A moment bootstrap for the extended Hubbard model on the dimerized chain at n = 1

Spin-½ electrons move on an infinite one-dimensional lattice with sites A and B in each cell. Each cell's bonds, with the far end's cell offset in brackets, are of two types:
  α (strong): A–B, with t = 1, V = 0.5
  β (weak): B–A(1), with t = 0.8, V = 0.4
Each site has two bonds.

  H = Σ_bonds [−t T_ij + V q_i q_j] + Σ_sites (U/2) q_i²,

with T_ij = Σ_σ (c†_iσ c_jσ + h.c.) and q_i = n_i − 1. Here U = 4. There is n = 1 electron per site, and e is the ground-state energy per site. Which families of operators raise the lower bound on e most?

Bounds on e are rounded outwards (lower ones down, upper ones up). Gaps and percentages come from the rounded bounds.

For any operators O_a, the matrix ⟨O_a† O_b⟩ is positive semidefinite. The expectation values (moments) of a ground state averaged over the symmetries of H, particle–hole included, obey this. So the least energy of all symmetric moments that do, and that have the given density, is a lower bound, which a sum of squares certifies. Sites are named by position, so B1 is site B of cell 1. The equation of motion
  [c↑(A1), H] = −0.8 c↑(B0) + 4(n↓(A1) − ½) c↑(A1) − c↑(B1) + 0.4 q(B0) c↑(A1) + 0.5 q(B1) c↑(A1)
suggests which O to try.

Positive density matrices on single bonds, kept throughout, give e ≥ −1.18476. At that optimum the amplitudes g = ⟨c†_i↑ c_j↑⟩ around a site have Σg² = 2 × 0.4592² ≈ 0.422, above Pauli's limit ⟨n↑⟩(1 − ⟨n↑⟩) = 0.500 × 0.500 ≈ 0.250. Operators are taken from windows: those of radius 0 to 6, counted in bonds, around the sites B0 A1 hold 2, 4, 6, 8, 10, 12 and 14 sites. Taking as O every c_i and c†_i in the largest window gives −0.97479. That optimum has Σg² = 2 × 0.321² ≈ 0.206. The site is empty, spin up, spin down or doubly occupied with probabilities 0.058, 0.442, 0.442 and 0.058, for which Cauchy–Schwarz allows 0.442(√0.058 + √0.058)² ≈ 0.103, so no state has these moments. Adding b_iσ = (2n_i,−σ − 1)c_iσ gives −0.66675. With windows of radius 0, 1, 2, 3, 5 and 6 this bound is −1.18476, −0.72188, −0.67843, −0.66976, −0.66694 and −0.66675.

Upper bounds come from trial states. Uncorrelated sites, filled at random so as to minimize just the on-site terms, have energy 0. A Hartree–Fock state (local spins up to 0.38, hardly any net spin) gives e ≤ −0.43256. Matrix-product states of bond dimension 16, 40 and 100 give e ≤ −0.54778, −0.54796 and −0.54797. A gap is the distance from a lower bound to −0.54797, relative to the energy 0.54797 gained over the uncorrelated sites.

Each round now tries every remaining family and keeps the best. One-site operators fill the window of radius 5, and the others that of radius 4, which has 9 bonds. Here a pair i, j is a bond; a triple i, j, k is any three connected sites; l is two bonds from i; S is the spin. Adjoints and all spin components are included. The 4-site ρ is the density matrix of the sites A0 B0 A1 B1. A ground state also has ⟨[H, O]⟩ = 0, which is tried for number-conserving O of low degree whose equation needs no new moments. Each entry is the rise of the rounded lower bound, in percent of the distance 0.11878 from −0.66675 to the upper bound, and 0 stands for anything under 0.05.
family | new moments at first | round 1 | round 2 | round 3 | round 4 | round 5 | round 6
{n_i, n_i², S_i, c†_i c_j} | 102 | 39.4 | 4.8 | 1.8 | 0.3 | 0 | 0
{c_i c_i, c_i c_j} | 36 | 0 | 0.1 | 0.7 | 0.1 | 0 | 0
q_i c_j | 60 | 50.3 | 4.9 | 6.0 | 3.3 | 2.6 | kept
S_i c_j | 80 | 55.6 | 8.9 | kept | kept | kept | kept
c†_i c_j c_j | 59 | 8.2 | 2.8 | 4.1 | 2.5 | 1.8 | 1.1
S_i S_j | 32 | 0 | 0 | 0 | 0 | 0 | 0
S_i b_j | 80 | 47.8 | 8.7 | 9.5 | kept | kept | kept
c_i c_j c_k | 32 | 0 | 0 | 0 | 0 | 0 | 0
S_i c_l | 79 | 16.6 | 5.8 | 4.5 | 5.2 | kept | kept
4-site ρ | 264 | 66.8 | kept | kept | kept | kept | kept
⟨[H, O]⟩ = 0 | 0 | no equations | 0 | 0.1 | 0.1 | 0.1 | 0.1
Most of what S_i c_j offered in round 1 is also supplied by 4-site ρ. Most of what q_i c_j offered in round 1 is also supplied by 4-site ρ.

In the ladder each row adds to those above it. The last columns are some uncertified means at one optimum. Sums and limits use their unrounded values.
added | moments | largest matrix | seconds for this solve alone | lower bound | gap | q_i² | T_ij on α | T_ij on β | S_i·S_j on α | S_i·S_j on β | Σg² | its Cauchy–Schwarz limit
bonds only | 13 | 4 | <0.1 | −1.18476 | 116% | 0.302 | 1.837 | 1.837 | −0.523 | −0.523 | 0.422 | 0.211
c_i | 24 | 14 | <0.1 | −0.97479 | 78% | 0.117 | 1.284 | 1.284 | −0.663 | −0.663 | 0.206 | 0.103
b_i | 47 | 28 | <0.1 | −0.66675 | 22% | 0.206 | 1.259 | 0.890 | −0.469 | −0.363 | 0.149 | 0.163
4-site ρ | 311 | 36 | 0.3 | −0.58740 | 7.2% | 0.210 | 1.300 | 0.767 | −0.477 | −0.242 | 0.142 | 0.166
S_i c_j | 379 | 46 | 0.3 | −0.57685 | 5.3% | 0.211 | 1.310 | 0.731 | −0.455 | −0.202 | 0.141 | 0.166
S_i b_j | 495 | 64 | 0.4 | −0.56551 | 3.2% | 0.209 | 1.307 | 0.705 | −0.470 | −0.204 | 0.138 | 0.165
S_i c_l | 650 | 80 | 0.6 | −0.55930 | 2.1% | 0.209 | 1.325 | 0.666 | −0.481 | −0.178 | 0.137 | 0.165
q_i c_j | 770 | 98 | 0.5 | −0.55617 | 1.5% | 0.206 | 1.322 | 0.652 | −0.486 | −0.178 | 0.136 | 0.164
c†_i c_j c_j | 914 | 116 | 0.8 | −0.55488 | 1.3% | 0.206 | 1.332 | 0.638 | −0.490 | −0.167 | 0.136 | 0.164
all the others at once | 1111 | 116 | 2 | −0.55370 | 1.0% | 0.206 | 1.352 | 0.608 | −0.499 | −0.145 | 0.137 | 0.163
A spin with two neighbours has Σ_j S_i·S_j ≥ −1. In the row 'b_i', a site holds a spin with probability 0.794, which allows −0.794, yet the sum is −0.832. The later rows respect this to 0.01.

From the bound −0.55488 after round 6, leaving out c_i costs 0.00839; S_i c_j costs 0.00630; S_i b_j costs 0.00523; b_i costs 0.00441; S_i c_l costs 0.00327; 4-site ρ costs 0.00312; q_i c_j costs 0.00224; c†_i c_j c_j costs 0.00129.

The gap 0.00573 of the best bound splits among the terms of H by the difference of their uncertified means:
term | coefficient per site | mean in the bound | in the best trial state | part of the gap
q_i² | 2 | 0.20583 | 0.20414 | −0.0034
T_ij on α bonds | −0.5 | 1.35233 | 1.39055 | −0.0191
q_i q_j on α bonds | 0.25 | −0.14634 | −0.15067 | −0.0011
T_ij on β bonds | −0.4 | 0.60781 | 0.53911 | 0.0275
q_i q_j on β bonds | 0.2 | −0.04740 | −0.03834 | 0.0018

Result: −0.55370 ≤ e ≤ −0.54797, a gap of 1.0%. The best mean-field energy found, −0.43256, is too high by 0.11541 to 0.12114.